Conserved strings in an Ising–XXZ model on a star with four arms

Each site has a spin ½ with Pauli matrices X, Y, Z, and a string is a product of these. Find the lowest eigenvalue E₀, and the next, of
  (a) H = −Z₁Z₂ − Z₁Z₃ − Z₁Z₄ − Z₁Z₅ + 4X₁X₂ + 4Y₁Y₂
  (b) H = 3Z₁Z₂ + 3Z₁Z₃ + 3Z₁Z₄ + 3Z₁Z₅ + 4X₁X₅ + 4Y₁Y₅
  (c) H = 3Z₁Z₂ + 3Z₁Z₃ + 3Z₁Z₄ + 3Z₁Z₅ + X₁X₃ + Y₁Y₃

Lower bounds are rounded down. Percentages come from the rounded numbers as printed.

(a) A sum Σ aP of mutually anticommuting strings squares to Σ a², so it is at least −√(Σ a²). Splitting the terms into such groups,
  4X₁X₂ − Z₁Z₃ ≥ −√(16 + 1) = −√17
  4Y₁Y₂ − Z₁Z₄ ≥ −√(16 + 1) = −√17
  −Z₁Z₂ − Z₁Z₅ ≥ −2 (term by term)
and E₀ ≥ −2 − 2√17 ≥ −10.2463.

The independent strings q₁ = Z₁Z₂, q₂ = Z₃Z₄ and q₃ = Z₃Z₅ commute with each other and with every term, so each can be set to ±1. Since Z₁Z₄ = q₂·Z₁Z₃, Z₁Z₅ = q₃·Z₁Z₃, Y₁Y₂ = −q₁·X₁X₂, Z₁Z₂ = q₁,
  H = −q₁ + (−1 − q₂ − q₃)Z₁Z₃ + (4 − 4q₁)X₁X₂.
Here Z₁Z₃ and X₁X₂ anticommute. In a sector their sum is traceless, and gives a square root with either sign.

Each row is a sector. Its lowest level is the constant, if any, minus the length of each vector of coefficients.
q₁ q₂ q₃ | constant | coefficients of Z₁Z₃, X₁X₂ | lowest level
+ + + | −1 | (−3, 0) | −4
+ + − | −1 | (−1, 0) | −2
+ − + | −1 | (−1, 0) | −2
+ − − | −1 | (1, 0) | −2
− + + | 1 | (−3, 8) | 1 − √73 ≈ −7.544
− + − | 1 | (−1, 8) | 1 − √65 ≈ −7.062
− − + | 1 | (−1, 8) | 1 − √65 ≈ −7.062
− − − | 1 | (1, 8) | 1 − √65 ≈ −7.062

Each choice of the q's and of the roots' signs holds two states. So E₀ = 1 − √73 ≈ −7.5440, with two states. The next level is 1 − √65, and the gap is −√65 + √73 ≈ 0.4817. The first bound was 36% too low.

(b) Grouping the terms,
  3Z₁Z₃ + 4X₁X₅ ≥ −√(9 + 16) = −5
  3Z₁Z₄ + 4Y₁Y₅ ≥ −√(9 + 16) = −5
  3Z₁Z₂ + 3Z₁Z₅ ≥ −6 (term by term)
and E₀ ≥ −16.

The independent strings q₁ = Z₂Z₃, q₂ = Z₂Z₄ and q₃ = Z₁Z₅ commute with each other and with every term, so each can be set to ±1. Since Z₁Z₃ = q₁·Z₁Z₂, Z₁Z₄ = q₂·Z₁Z₂, Y₁Y₅ = −q₃·X₁X₅, Z₁Z₅ = q₃,
  H = 3q₃ + (3 + 3q₁ + 3q₂)Z₁Z₂ + (4 − 4q₃)X₁X₅.
Here Z₁Z₂ and X₁X₅ anticommute. In a sector their sum is traceless, and gives a square root with either sign.

q₁ q₂ q₃ | constant | coefficients of Z₁Z₂, X₁X₅ | lowest level
+ + + | 3 | (9, 0) | −6
+ + − | −3 | (9, 8) | −3 − √145 ≈ −15.042
+ − + | 3 | (3, 0) | 0
+ − − | −3 | (3, 8) | −3 − √73 ≈ −11.544
− + + | 3 | (3, 0) | 0
− + − | −3 | (3, 8) | −3 − √73 ≈ −11.544
− − + | 3 | (−3, 0) | 0
− − − | −3 | (−3, 8) | −3 − √73 ≈ −11.544

Each choice of the q's and of the roots' signs holds two states. So E₀ = −3 − √145 ≈ −15.0416, with two states. The next level is −3 − √73, and the gap is −√73 + √145 ≈ 3.4976. The first bound was 6.4% too low.

(c) Grouping the terms,
  X₁X₃ + 3Z₁Z₄ ≥ −√(1 + 9) = −√10
  Y₁Y₃ + 3Z₁Z₅ ≥ −√(1 + 9) = −√10
  3Z₁Z₂ + 3Z₁Z₃ ≥ −6 (term by term)
and E₀ ≥ −6 − 2√10 ≥ −12.3246.

The independent strings q₁ = Z₁Z₃, q₂ = Z₂Z₄ and q₃ = Z₂Z₅ commute with each other and with every term, so each can be set to ±1. Since Z₁Z₄ = q₂·Z₁Z₂, Z₁Z₅ = q₃·Z₁Z₂, Y₁Y₃ = −q₁·X₁X₃, Z₁Z₃ = q₁,
  H = 3q₁ + (3 + 3q₂ + 3q₃)Z₁Z₂ + (1 − q₁)X₁X₃.
Here Z₁Z₂ and X₁X₃ anticommute. In a sector their sum is traceless, and gives a square root with either sign.

q₁ q₂ q₃ | constant | coefficients of Z₁Z₂, X₁X₃ | lowest level
+ + + | 3 | (9, 0) | −6
+ + − | 3 | (3, 0) | 0
+ − + | 3 | (3, 0) | 0
+ − − | 3 | (−3, 0) | 0
− + + | −3 | (9, 2) | −3 − √85 ≈ −12.220
− + − | −3 | (3, 2) | −3 − √13 ≈ −6.606
− − + | −3 | (3, 2) | −3 − √13 ≈ −6.606
− − − | −3 | (−3, 2) | −3 − √13 ≈ −6.606

Each choice of the q's and of the roots' signs holds two states. So E₀ = −3 − √85 ≈ −12.2195, with two states. The next level is −3 − √13, and the gap is −√13 + √85 ≈ 5.6140. The first bound was 0.86% too low.